# What squares of pair operators can't prove: 6 electrons in 5 orbitals of the anion C=N[CH2-]

The anion C₂H₄N⁻ (SMILES C=N[CH2-], with its heavy atoms numbered from the left). Bond lengths in Å: C1–N, N–C3 1.30; C3–H7 1.09. We keep 6 electrons in 5 delocalized RHF/cc-pVDZ orbitals, named by their main parts, and freeze the other 18. Filled in the mean field: 1 = σ(C3–H7), 2 = π(C1–N) + π(N–C3), 3 = π(C1–N) − π(N–C3). Empty: 4 = π*(C1–N–C3), 5 = σ*(C3–H7).

H = Σ h_pq E_pq + ½ Σ (pq|rs) (E_pq E_rs − δ_qr E_ps), where E_pq = a†_p↑ a_q↑ + a†_p↓ a_q↓. It is defined by these rounded integrals, in units of 10 millihartree, with h_pq = h_qp and (pq|rs) = (qp|rs) = (rs|pq). Any others are zero.
h11 = −231, h22 = −188, h33 = −158, h44 = −151, h55 = −146, h15 = −21, h23 = 19, h24 = 8, h34 = 19
(11|11) = 69, (11|22) = 29, (11|33) = 32, (11|44) = 31, (11|55) = 63, (22|22) = 44, (22|33) = 35, (22|44) = 46, (22|55) = 31, (33|33) = 36, (33|44) = 36, (33|55) = 32, (44|44) = 50, (44|55) = 33, (55|55) = 64
(12|12) = 1, (13|13) = 2, (14|14) = 1, (15|15) = 15, (23|23) = 9, (24|24) = 11, (25|25) = 1, (34|34) = 9, (35|35) = 1, (45|45) = 1
(11|23) = −10, (11|24) = 2, (11|34) = −11, (22|15) = 5, (22|24) = −8, (33|15) = 6, (33|24) = 2, (44|15) = 6, (44|24) = −9, (55|15) = 1, (55|23) = −10, (55|24) = 2, (55|34) = −11
(12|13) = −1, (12|14) = 1, (12|25) = 1, (12|35) = −1, (12|45) = 1, (13|14) = −2, (13|25) = −1, (13|35) = 1, (13|45) = −1, (14|25) = 1, (14|35) = −1, (14|45) = 1, (15|23) = −3, (15|24) = 1, (15|34) = −3, (23|34) = 8, (25|35) = −1, (25|45) = 1, (35|45) = −1

Proved bounds are rounded outwards, and gaps and percentages come from the printed numbers. Means, estimates and other approximate numbers below are rounded one at a time, so a list of them can miss its exact total in the last digit, and one that shows as zero may just be small.

A lower bound L on the lowest energy E of 6 electrons is proved by writing H − L as a sum of squares |A|² = A†A, plus terms that vanish for 6 electrons. Suppose that each A is a linear combination of annihilators and products of two annihilators, or is the adjoint of one. These are the D and Q conditions on the two-electron density matrix. How high can L be? It can't exceed the mean of H under any linear rule for taking means that gives 1 the mean 1, those vanishing terms the mean 0, and each such square a nonnegative mean, even if no state has those means. The aim is to build such a rule by hand, with as low an energy as possible, and then to find a square of another type that rules it out.

## How pairs couple

The mean-field determinant Φ = |22200⟩ has the energy −2·231 − 2·188 − 2·158 + 69 + 44 + 36 + 4·29 + 4·32 + 4·35 − 2·1 − 2·2 − 2·9 = −645. Let P_pp = a_p↓ a_p↑ and P_pq = a_q↓ a_p↑ + a_p↓ a_q↑ remove singlet pairs, and let R_pq = (√2 a_q↑ a_p↑, a_q↓ a_p↑ + a_q↑ a_p↓, √2 a_q↓ a_p↓) remove a triplet pair. Write P12 for P_pq with p = 1 and q = 2, and so on. Each of these operators with p ≠ q is √2 times a normalized one.

H moves a normalized pair from the filled orbitals i, j to the empty orbitals a, b with the amplitude (ia|jb) + (ib|ja) for a singlet and (ia|jb) − (ib|ja) for a triplet, except that each doubly occupied orbital brings a factor 1/√2. Where that factor occurs once, we use 0.7, which keeps the numbers rational and just shrinks that excitation by 1%.

| singlet from | to 44 | to 45 | to 55 |
| --- | --- | --- | --- |
| 11 | 1 | 0 | 15 |
| 12 | 0 | 2 | 0 |
| 13 | 0 | −4 | 0 |
| 22 | 11 | 0 | 1 |
| 23 | 0 | 0 | −1.4 |
| 33 | 9 | 0 | 1 |

| triplet from | to 45 |
| --- | --- |
| 12 | 0 |
| 13 | 2 |
| 23 | 0 |

## A density matrix that no state has

In a real state, each excitation with the amplitude t has to be paid for with a probability t² of being excited. But pair operators can't tell whether several excitations share the same probability. Choose some filled orbitals and as many empty ones, and let Ω be Φ with all the electrons of the first moved into the second. Match the pairs in the first set one-to-one with those in the second, singlets with singlets and triplets with triplets, and let χ be the sum of those pair excitations of Φ, each with the sign that lowers the energy. Then take means with
ρ = (|Φ⟩⟨Φ| + t |χ⟩⟨Φ| + t |Φ⟩⟨χ| + t² |Ω⟩⟨Ω|)/(1 + t²).
With two or more orbitals in each set, this isn't a positive operator. But if A removes two electrons, with the vectors of coefficients x on the chosen filled pairs and y on the chosen empty ones, then |AΦ| ≥ |x|, |AΩ| ≥ |y| and |⟨Aχ|AΦ⟩| ≤ |x||y|. So the mean of |A|² is at least (|x| − t|y|)²/(1 + t²) ≥ 0. The same holds if A adds two, with x and y exchanged, and operators that add or remove one electron don't see χ at all. With v = −⟨χ|H|Φ⟩, which is the sum of the sizes of the matched amplitudes with each triplet counted three times, and Δ for the energy of Ω above Φ, the mean of H lies (2tv − t²Δ)/(1 + t²) below that in Φ. The best t makes this √(Δ²/4 + v²) − Δ/2. Of the choices that empty just one orbital, the table has only the main ones.

| emptied | filled | v for the best matching | Δ | lowering |
| --- | --- | --- | --- | --- |
| 1 | 5 | 15 | 175 | 1.28 |
| 2 | 4 | 11 | 92 | 1.30 |
| 3 | 4 | 9 | 66 | 1.21 |
| 12 | 45 | 15 + 2 + 11 = 28 | 267 | 2.90 |
| 13 | 45 | 15 + 4 + 9 + 3·2 = 34 | 247 | 4.59 |
| 23 | 45 | 11 + 1.4 = 12.4 | 246 | 0.62 |

The best choice has Ω = |02022⟩ and
χ = (−P55†P11 + 0.5 P45†P13 − P44†P33 − 0.5 R45†·R13) Φ.
The best t is the unrounded lowering divided by v, so take t = 0.14. The mean of H is then −645 − 4.6788/1.0196 ≤ −649.58, and no proof from these squares can give a higher L.

For comparison, diagonalizing gives E ≈ −648.81, and solving the semidefinite program shows that the best such proof gives L ≈ −651.79 (both computed, not proved). So the true correlation energy is about 3.81, these squares allow 6.79, and ρ accounts for 26% of the difference.

## Looking for a square that it makes negative

The flaw in ρ is that one rare event, Ω, supports many excitations at once. An operator that undoes one electron's excitation can see that, because it meets every pair excitation that this electron is part of. So try squares of A + Σ c B, where A is E_ia, or the spin vector S_ia = ½ a_i† σ a_a with σ the Pauli matrices, and each B is an excitation E_bj or S_bj. Here i and j are among the orbitals that Ω empties, and a and b among those that it fills. Leaving out the factor 1/(1 + t²), the mean of |E_ia|² is 2t², from Ω, that of |E_bj|² is 2, from Φ, and that of E_ia†E_bj is t m, where m = ⟨χ|E_ai E_bj|Φ⟩. Different B have no cross terms. The best coefficients are therefore c = −t m/2, and leave (2 − Σ m²/2) t². For spin vectors, with m = ⟨χ|S_ai·S_bj|Φ⟩, each 2 becomes 1.5.

| A | m | lowest mean, divided by t² |
| --- | --- | --- |
| E15 | −2 with E51, 4 with E43 | −8.00 |
| E34 | 4 with E51, −2 with E43 | −8.00 |

The lowest mean is exactly zero for the other choices of A, which are E14, E35, S14, S15, S34 and S35.

So ρ fails the G condition. Take the square |E15 + 0.14 E51 − 0.28 E43|². Its values in Φ, between Φ and χ, and in Ω are 0.196, −1.4 and 2, so its mean is
(0.196 − 2.8 t + 2 t²)/(1 + t²) ≈ −0.15.
A square can't have a negative mean in any state, so no state, pure or mixed, has the one- and two-electron density matrices of ρ.

## What such squares add to the proof

A square can raise L only if it is negative under every rule that reaches L, and it stays useful in a tight proof only if it is nearly zero in the true ground state. These can pull apart, so beside each of the most negative ones, up to five in all, try the same operators with the coefficients that make it smallest in the ground state. The last column is the rise in the best L when that one square is allowed too (computed, not proved).

| operator to square | mean with ρ | mean in the ground state | rise in L |
| --- | --- | --- | --- |
| E15 + 0.14 E51 − 0.28 E43 | −0.154 | 0.129 | 0.15 |
| E15 + 0.08 E51 − 0.03 E43 | −0.024 | 0.001 | 0.94 |
| E34 − 0.28 E51 + 0.14 E43 | −0.154 | 0.129 | 0.05 |
| E34 − 0.03 E51 + 0.12 E43 | −0.030 | 0.004 | 0.04 |

## Result

It is proved that squares of pair operators alone can't give a bound above −649.58 for this Hamiltonian, which is about 7.7 millihartree below the computed E. With all the squares in the last table they would give about −650.81, and with every square of a one-electron operator (the full G condition) about −648.96.

# The same method for 6 electrons in 6 orbitals of the pentadienyl cation

The pentadienyl cation (C₅H₇⁺, SMILES C=C[CH+]C=C, with its heavy atoms numbered from the left). Bond lengths in Å: C1–C2, C4–C5 1.36; C2–C3, C3–C4 1.40. We keep 6 electrons in 6 localized RHF/6-31G orbitals, and freeze the other 30. Filled in the mean field: 1 = σ(C1–C2), 2 = π(C1–C2–C3), 3 = π(C3–C4–C5). Empty: 4 = π*(C4–C5), 5 = π*(C1–C2), 6 = σ*(C1–C2). Only the repulsion integrals that round to at least 10 millihartree in size are kept, and the mean field of the others is included in h.

H = Σ h_pq E_pq + ½ Σ (pq|rs) (E_pq E_rs − δ_qr E_ps), where E_pq = a†_p↑ a_q↑ + a†_p↓ a_q↓. It is defined by these rounded integrals, in units of 5 millihartree, with h_pq = h_qp and (pq|rs) = (qp|rs) = (rs|pq). Any others are zero.
h11 = −614, h22 = −459, h33 = −349, h44 = −266, h55 = −407, h66 = −364, h16 = 19, h23 = −7, h24 = 17, h25 = 15, h34 = −29, h35 = 12, h45 = −1
(11|11) = 151, (11|22) = 94, (11|33) = 34, (11|44) = 29, (11|55) = 102, (11|66) = 135, (22|22) = 83, (22|33) = 39, (22|44) = 33, (22|55) = 83, (22|66) = 92, (33|33) = 83, (33|44) = 83, (33|55) = 33, (33|66) = 35, (44|44) = 101, (44|55) = 29, (44|66) = 30, (55|55) = 101, (55|66) = 103, (66|66) = 132
(12|12) = 10, (15|15) = 5, (16|16) = 30, (23|23) = 2, (24|24) = 2, (25|25) = 23, (26|26) = 4, (34|34) = 23, (35|35) = 2, (56|56) = 8
(11|23) = −2, (11|24) = −8, (11|25) = 3, (11|34) = 5, (11|35) = −6, (22|16) = −6, (22|24) = −6, (22|25) = −6, (22|34) = 6, (22|35) = −4, (22|45) = 2, (33|16) = −3, (33|24) = 4, (33|25) = −6, (33|34) = 6, (33|35) = 6, (33|45) = 2, (44|16) = −3, (44|23) = −2, (44|24) = 6, (44|25) = −5, (44|34) = −9, (44|35) = 7, (55|16) = 7, (55|23) = −2, (55|24) = −7, (55|25) = 9, (55|34) = 5, (55|35) = −6, (66|16) = −2, (66|24) = −8, (66|34) = 6, (66|35) = −6
(12|15) = 2, (12|56) = 8, (15|26) = 4, (15|56) = 2, (16|23) = −2, (16|25) = 19, (16|35) = −2, (16|45) = −3, (23|25) = −3, (23|34) = 3, (24|34) = −3, (25|35) = −3, (25|45) = −3, (34|45) = 3

A lower bound L on the lowest energy E of 6 electrons is proved by writing H − L as a sum of squares |A|² = A†A, plus terms that vanish for 6 electrons. Suppose that each A is a linear combination of annihilators and products of two annihilators, or is the adjoint of one.

## How pairs couple

The mean-field determinant Φ = |222000⟩ has the energy −2·614 − 2·459 − 2·349 + 151 + 83 + 83 + 4·94 + 4·34 + 4·39 − 2·10 − 2·2 = −1883.

| singlet from | to 44 | to 45 | to 46 | to 55 | to 56 | to 66 |
| --- | --- | --- | --- | --- | --- | --- |
| 11 | 0 | 0 | 0 | 5 | 0 | 30 |
| 12 | 0 | 0 | 0 | 0 | 23 | 0 |
| 13 | 0 | 0 | 0 | 0 | −2 | 0 |
| 22 | 2 | 0 | 0 | 23 | 0 | 4 |
| 23 | −4.2 | 0 | 0 | −4.2 | 0 | 0 |
| 33 | 23 | 0 | 0 | 2 | 0 | 0 |

| triplet from | to 45 | to 46 | to 56 |
| --- | --- | --- | --- |
| 12 | 0 | 0 | −15 |
| 13 | 0 | 0 | 2 |
| 23 | 0 | 0 | 0 |

## A density matrix that no state has

Of the choices that empty just one orbital, the table has only the main ones.

| emptied | filled | v for the best matching | Δ | lowering |
| --- | --- | --- | --- | --- |
| 1 | 6 | 30 | 489 | 1.83 |
| 2 | 5 | 23 | 140 | 3.68 |
| 3 | 4 | 23 | 140 | 3.68 |
| 12 | 45 | 23 | 654 | 0.81 |
| 12 | 46 | 30 + 2 = 32 | 787 | 1.30 |
| 12 | 56 | 30 + 23 + 23 + 3·15 = 121 | 623 | 22.68 |
| 13 | 45 | 5 + 23 = 28 | 434 | 1.80 |
| 13 | 46 | 30 + 23 = 53 | 629 | 4.43 |
| 13 | 56 | 30 + 2 + 2 + 3·2 = 40 | 781 | 2.04 |
| 23 | 45 | 23 + 23 = 46 | 292 | 7.08 |
| 23 | 46 | 4 + 23 = 27 | 495 | 1.47 |
| 23 | 56 | 23 | 771 | 0.69 |
| 123 | 456 | 30 + 23 + 23 + 23 + 3·15 = 144 | 775 | 25.89 |

The best choice has Ω = |000222⟩ and
χ = (−P66†P11 − 0.5 P56†P12 − P55†P22 − P44†P33 + 0.5 R56†·R12) Φ.
The best t is the unrounded lowering divided by v, so take t = 0.18. The mean of H is then −1883 − 26.73/1.0324 ≤ −1908.89, and no proof from these squares can give a higher L.

For comparison, diagonalizing gives E ≈ −1895.55, and solving the semidefinite program shows that the best such proof gives L ≈ −1920.63 (both computed, not proved). So the true correlation energy is about 12.55, these squares allow 37.63, and ρ accounts for 53% of the difference.

## Looking for a square that it makes negative

| A | m | lowest mean, divided by t² |
| --- | --- | --- |
| E14 | none | 2.00 |
| E16 | −2 with E61, −4 with E52 | −8.00 |
| E24 | none | 2.00 |
| E25 | −4 with E61, −2 with E52 | −8.00 |
| E35 | none | 2.00 |
| E36 | none | 2.00 |
| S14 | none | 1.50 |
| S24 | none | 1.50 |
| S35 | none | 1.50 |
| S36 | none | 1.50 |

The lowest mean is exactly zero for the other choices of A, which are E15, E26, E34, S15, S16, S25, S26 and S34.

So ρ fails the G condition. Take the square |E16 + 0.18 E61 + 0.36 E52|². Its values in Φ, between Φ and χ, and in Ω are 0.324, −1.8 and 2, so its mean is
(0.324 − 3.6 t + 2 t²)/(1 + t²) ≈ −0.25.
A square can't have a negative mean in any state, so no state, pure or mixed, has the one- and two-electron density matrices of ρ.

## What such squares add to the proof

The last column is the rise in the best L when that one square is allowed too (computed, not proved).

| operator to square | mean with ρ | mean in the ground state | rise in L |
| --- | --- | --- | --- |
| E16 + 0.18 E61 + 0.36 E52 | −0.251 | 0.187 | 0.00 |
| E16 + 0.06 E61 + 0.08 E52 | −0.071 | 0.001 | 0.00 |
| E25 + 0.36 E61 + 0.18 E52 | −0.251 | 0.168 | 0.11 |
| E25 + 0.08 E61 + 0.15 E52 | −0.097 | 0.006 | 0.00 |

## Result

It is proved that squares of pair operators alone can't give a bound above −1908.89 for this Hamiltonian, which is about 67 millihartree below the computed E. With all the squares in the last table they would give about −1920.52, and with every square of a one-electron operator (the full G condition) about −1895.93.

# The same method for 6 electrons in 6 orbitals of the pentadienyl cation with its C4–C5 bond stretched to 1.60 Å

The pentadienyl cation (C₅H₇⁺, SMILES C=C[CH+]C=C, with its heavy atoms numbered from the left), with its C4–C5 bond stretched from 1.36 to 1.60 Å. Bond lengths in Å: C1–C2 1.36; C2–C3, C3–C4 1.40. We keep 6 electrons in 6 localized RHF/6-31G orbitals, and freeze the other 30. Filled in the mean field: 1 = σ(C1–C2), 2 = π(C1–C2–C3), 3 = π(C3–C4–C5). Empty: 4 = π*(C4–C5), 5 = π*(C1–C2), 6 = σ*(C1–C2). Only the repulsion integrals that round to at least 10 millihartree in size are kept, and the mean field of the others is included in h.

H = Σ h_pq E_pq + ½ Σ (pq|rs) (E_pq E_rs − δ_qr E_ps), where E_pq = a†_p↑ a_q↑ + a†_p↓ a_q↓. It is defined by these rounded integrals, in units of 5 millihartree, with h_pq = h_qp and (pq|rs) = (qp|rs) = (rs|pq). Any others are zero.
h11 = −615, h22 = −459, h33 = −344, h44 = −259, h55 = −408, h66 = −365, h16 = 18, h23 = −11, h24 = 20, h25 = 14, h34 = −34, h35 = 14
(11|11) = 150, (11|22) = 95, (11|33) = 36, (11|44) = 28, (11|55) = 102, (11|66) = 135, (22|22) = 83, (22|33) = 41, (22|44) = 31, (22|55) = 84, (22|66) = 92, (33|33) = 78, (33|44) = 72, (33|55) = 36, (33|66) = 36, (44|44) = 99, (44|55) = 28, (44|66) = 28, (55|55) = 99, (55|66) = 103, (66|66) = 132
(12|12) = 10, (15|15) = 5, (16|16) = 30, (23|23) = 2, (24|24) = 2, (25|25) = 23, (26|26) = 5, (34|34) = 19, (35|35) = 2, (56|56) = 8
(11|23) = −2, (11|24) = −10, (11|25) = 2, (11|34) = 6, (11|35) = −7, (22|16) = −5, (22|24) = −7, (22|25) = −6, (22|34) = 7, (22|35) = −5, (33|16) = −4, (33|23) = 3, (33|24) = 4, (33|25) = −6, (33|34) = 9, (33|35) = 6, (33|45) = 3, (44|16) = −2, (44|23) = −2, (44|24) = 8, (44|25) = −4, (44|34) = −15, (44|35) = 6, (55|16) = 6, (55|23) = −2, (55|24) = −8, (55|25) = 8, (55|34) = 6, (55|35) = −7, (66|24) = −9, (66|34) = 6, (66|35) = −7
(12|14) = −2, (12|56) = 8, (15|26) = 4, (15|56) = 2, (16|23) = −2, (16|25) = 20, (16|35) = −2, (16|45) = −3, (23|25) = −3, (23|34) = 3, (24|34) = −3, (25|35) = −3, (25|45) = −4, (34|45) = 3

A lower bound L on the lowest energy E of 6 electrons is proved by writing H − L as a sum of squares |A|² = A†A, plus terms that vanish for 6 electrons. Suppose that each A is a linear combination of annihilators and products of two annihilators, or is the adjoint of one.

## How pairs couple

The mean-field determinant Φ = |222000⟩ has the energy −2·615 − 2·459 − 2·344 + 150 + 83 + 78 + 4·95 + 4·36 + 4·41 − 2·10 − 2·2 = −1861.

| singlet from | to 44 | to 45 | to 46 | to 55 | to 56 | to 66 |
| --- | --- | --- | --- | --- | --- | --- |
| 11 | 0 | 0 | 0 | 5 | 0 | 30 |
| 12 | 0 | 0 | 0 | 0 | 24 | 0 |
| 13 | 0 | 0 | 0 | 0 | −2 | 0 |
| 22 | 2 | 0 | 0 | 23 | 0 | 5 |
| 23 | −4.2 | 0 | 0 | −4.2 | 0 | 0 |
| 33 | 19 | 0 | 0 | 2 | 0 | 0 |

| triplet from | to 45 | to 46 | to 56 |
| --- | --- | --- | --- |
| 12 | 0 | 0 | −16 |
| 13 | 0 | 0 | 2 |
| 23 | 0 | 0 | 0 |

## A density matrix that no state has

Of the choices that empty just one orbital, the table has only the main ones.

| emptied | filled | v for the best matching | Δ | lowering |
| --- | --- | --- | --- | --- |
| 1 | 6 | 30 | 480 | 1.87 |
| 2 | 5 | 23 | 136 | 3.78 |
| 3 | 4 | 19 | 119 | 2.96 |
| 12 | 45 | 23 | 617 | 0.86 |
| 12 | 46 | 30 + 2 = 32 | 740 | 1.38 |
| 12 | 56 | 30 + 24 + 23 + 3·16 = 125 | 616 | 24.40 |
| 13 | 45 | 5 + 19 = 24 | 412 | 1.39 |
| 13 | 46 | 30 + 19 = 49 | 599 | 3.98 |
| 13 | 56 | 30 + 2 + 2 + 3·2 = 40 | 755 | 2.11 |
| 23 | 45 | 23 + 19 = 42 | 267 | 6.45 |
| 23 | 46 | 5 + 19 = 24 | 468 | 1.23 |
| 23 | 56 | 23 | 740 | 0.71 |
| 123 | 456 | 30 + 24 + 23 + 19 + 3·16 = 144 | 747 | 26.80 |

The best choice has Ω = |000222⟩ and
χ = (−P66†P11 − 0.5 P56†P12 − P55†P22 − P44†P33 + 0.5 R56†·R12) Φ.
The best t is the unrounded lowering divided by v, so take t = 0.19. The mean of H is then −1861 − 27.7533/1.0361 ≤ −1887.78, and no proof from these squares can give a higher L.

For comparison, diagonalizing gives E ≈ −1874.15, and solving the semidefinite program shows that the best such proof gives L ≈ −1913.80 (both computed, not proved). So the true correlation energy is about 13.15, these squares allow 52.80, and ρ accounts for 34% of the difference.

## Looking for a square that it makes negative

| A | m | lowest mean, divided by t² |
| --- | --- | --- |
| E14 | none | 2.00 |
| E16 | −2 with E61, −4 with E52 | −8.00 |
| E24 | none | 2.00 |
| E25 | −4 with E61, −2 with E52 | −8.00 |
| E35 | none | 2.00 |
| E36 | none | 2.00 |
| S14 | none | 1.50 |
| S24 | none | 1.50 |
| S35 | none | 1.50 |
| S36 | none | 1.50 |

The lowest mean is exactly zero for the other choices of A, which are E15, E26, E34, S15, S16, S25, S26 and S34.

So ρ fails the G condition. Take the square |E16 + 0.19 E61 + 0.38 E52|². Its values in Φ, between Φ and χ, and in Ω are 0.361, −1.9 and 2, so its mean is
(0.361 − 3.8 t + 2 t²)/(1 + t²) ≈ −0.28.
A square can't have a negative mean in any state, so no state, pure or mixed, has the one- and two-electron density matrices of ρ.

## What such squares add to the proof

The last column is the rise in the best L when that one square is allowed too (computed, not proved).

| operator to square | mean with ρ | mean in the ground state | rise in L |
| --- | --- | --- | --- |
| E16 + 0.19 E61 + 0.38 E52 | −0.279 | 0.209 | 0.02 |
| E16 + 0.06 E61 + 0.08 E52 | −0.072 | 0.001 | 0.00 |
| E25 + 0.38 E61 + 0.19 E52 | −0.279 | 0.188 | 0.29 |
| E25 + 0.08 E61 + 0.15 E52 | −0.102 | 0.007 | 0.00 |

## Result

It is proved that squares of pair operators alone can't give a bound above −1887.78 for this Hamiltonian, which is about 68 millihartree below the computed E. With all the squares in the last table they would give about −1913.51, and with every square of a one-electron operator (the full G condition) about −1874.60.

# The same method for 6 electrons in 6 orbitals of the pentadienyl cation with its C4–C5 bond stretched to 3.45 Å

The pentadienyl cation (C₅H₇⁺, SMILES C=C[CH+]C=C, with its heavy atoms numbered from the left), with its C4–C5 bond stretched from 1.36 to 3.45 Å. Bond lengths in Å: C1–C2 1.36; C3–C4 1.40. We keep 6 electrons in 6 localized RHF/6-31G orbitals, and freeze the other 30. Filled in the mean field: 1 = σ(C1–C2), 2 = π(C1–C2), 3 = π(C3–C4). Empty: 4 = p(C5), 5 = π*(C1–C2), 6 = σ*(C1–C2).

H = Σ h_pq E_pq + ½ Σ (pq|rs) (E_pq E_rs − δ_qr E_ps), where E_pq = a†_p↑ a_q↑ + a†_p↓ a_q↓. It is defined by these rounded integrals, in units of 5 millihartree, with h_pq = h_qp and (pq|rs) = (qp|rs) = (rs|pq). Any others are zero.
h11 = −627, h22 = −475, h33 = −381, h44 = −134, h55 = −419, h66 = −378, h16 = 18, h23 = −7, h24 = −1, h25 = 21, h34 = 2, h35 = 12
(11|11) = 149, (11|22) = 97, (11|33) = 41, (11|44) = 17, (11|55) = 101, (11|66) = 135, (22|22) = 86, (22|33) = 45, (22|44) = 18, (22|55) = 87, (22|66) = 95, (33|33) = 92, (33|44) = 28, (33|55) = 41, (33|66) = 41, (44|44) = 122, (44|55) = 17, (44|66) = 17, (55|55) = 99, (55|66) = 103, (66|66) = 132
(12|12) = 11, (15|15) = 5, (16|16) = 29, (23|23) = 3, (25|25) = 25, (26|26) = 5, (35|35) = 3, (56|56) = 8
(11|16) = −1, (11|23) = −6, (11|25) = 1, (11|35) = −7, (22|16) = −5, (22|23) = −2, (22|25) = −6, (22|35) = −5, (33|16) = −4, (33|23) = 5, (33|25) = −7, (33|34) = −1, (33|35) = 8, (44|16) = −1, (44|23) = 1, (44|25) = −1, (44|34) = 1, (44|35) = 2, (55|16) = 5, (55|23) = −5, (55|25) = 6, (55|35) = −8, (66|16) = −1, (66|23) = −5, (66|35) = −7
(12|13) = −2, (12|15) = 1, (12|26) = −1, (12|56) = 8, (13|15) = −1, (13|56) = −1, (15|26) = 5, (15|36) = −1, (15|56) = 2, (16|23) = −2, (16|25) = 20, (16|35) = −4, (23|25) = −4, (23|35) = 1, (25|35) = −4, (26|36) = −1, (36|56) = −1

A lower bound L on the lowest energy E of 6 electrons is proved by writing H − L as a sum of squares |A|² = A†A, plus terms that vanish for 6 electrons. Suppose that each A is a linear combination of annihilators and products of two annihilators, or is the adjoint of one.

## How pairs couple

The mean-field determinant Φ = |222000⟩ has the energy −2·627 − 2·475 − 2·381 + 149 + 86 + 92 + 4·97 + 4·41 + 4·45 − 2·11 − 2·3 = −1935.

| singlet from | to 44 | to 45 | to 46 | to 55 | to 56 | to 66 |
| --- | --- | --- | --- | --- | --- | --- |
| 11 | 0 | 0 | 0 | 5 | 0 | 29 |
| 12 | 0 | 0 | 0 | 0 | 25 | 0 |
| 13 | 0 | 0 | 0 | 0 | −5 | 0 |
| 22 | 0 | 0 | 0 | 25 | 0 | 5 |
| 23 | 0 | 0 | 0 | −5.6 | 0 | −1.4 |
| 33 | 0 | 0 | 0 | 3 | 0 | 0 |

| triplet from | to 45 | to 46 | to 56 |
| --- | --- | --- | --- |
| 12 | 0 | 0 | −15 |
| 13 | 0 | 0 | 3 |
| 23 | 0 | 0 | 0 |

## A density matrix that no state has

Of the choices that empty just one orbital, the table has only the main ones.

| emptied | filled | v for the best matching | Δ | lowering |
| --- | --- | --- | --- | --- |
| 1 | 6 | 29 | 485 | 1.73 |
| 2 | 5 | 25 | 137 | 4.42 |
| 12 | 45 | 25 | 718 | 0.87 |
| 12 | 46 | 29 | 839 | 1.00 |
| 12 | 56 | 29 + 25 + 25 + 3·15 = 124 | 620 | 23.88 |
| 13 | 45 | 5 | 624 | 0.04 |
| 13 | 46 | 29 | 811 | 1.04 |
| 13 | 56 | 29 + 5 + 3 + 3·3 = 46 | 772 | 2.73 |
| 23 | 45 | 25 | 475 | 1.31 |
| 23 | 46 | 5 | 678 | 0.04 |
| 23 | 56 | 25 + 1.4 = 26.4 | 739 | 0.94 |
| 123 | 456 | 29 + 25 + 25 + 3·15 = 124 | 958 | 15.79 |

The best choice has Ω = |002022⟩ and
χ = (−P66†P11 − 0.5 P56†P12 − P55†P22 + 0.5 R56†·R12) Φ.
The best t is the unrounded lowering divided by v, so take t = 0.19. The mean of H is then −1935 − 24.738/1.0361 ≤ −1958.87, and no proof from these squares can give a higher L.

For comparison, diagonalizing gives E ≈ −1944.69, and solving the semidefinite program shows that the best such proof gives L ≈ −1960.94 (both computed, not proved). So the true correlation energy is about 9.69, these squares allow 25.94, and ρ accounts for 87% of the difference.

## Looking for a square that it makes negative

| A | m | lowest mean, divided by t² |
| --- | --- | --- |
| E16 | −2 with E61, −4 with E52 | −8.00 |
| E25 | −4 with E61, −2 with E52 | −8.00 |

The lowest mean is exactly zero for the other choices of A, which are E15, E26, S15, S16, S25 and S26.

So ρ fails the G condition. Take the square |E16 + 0.19 E61 + 0.38 E52|². Its values in Φ, between Φ and χ, and in Ω are 0.361, −1.9 and 2, so its mean is
(0.361 − 3.8 t + 2 t²)/(1 + t²) ≈ −0.28.
A square can't have a negative mean in any state, so no state, pure or mixed, has the one- and two-electron density matrices of ρ.

## What such squares add to the proof

The last column is the rise in the best L when that one square is allowed too (computed, not proved).

| operator to square | mean with ρ | mean in the ground state | rise in L |
| --- | --- | --- | --- |
| E16 + 0.19 E61 + 0.38 E52 | −0.279 | 0.217 | 2.71 |
| E16 + 0.05 E61 + 0.08 E52 | −0.067 | 0.001 | 2.18 |
| E25 + 0.38 E61 + 0.19 E52 | −0.279 | 0.194 | 3.67 |
| E25 + 0.07 E61 + 0.17 E52 | −0.092 | 0.006 | 2.15 |

## Result

It is proved that squares of pair operators alone can't give a bound above −1958.87 for this Hamiltonian, which is about 71 millihartree below the computed E. With all the squares in the last table they would give about −1954.40, and with every square of a one-electron operator (the full G condition) about −1945.00.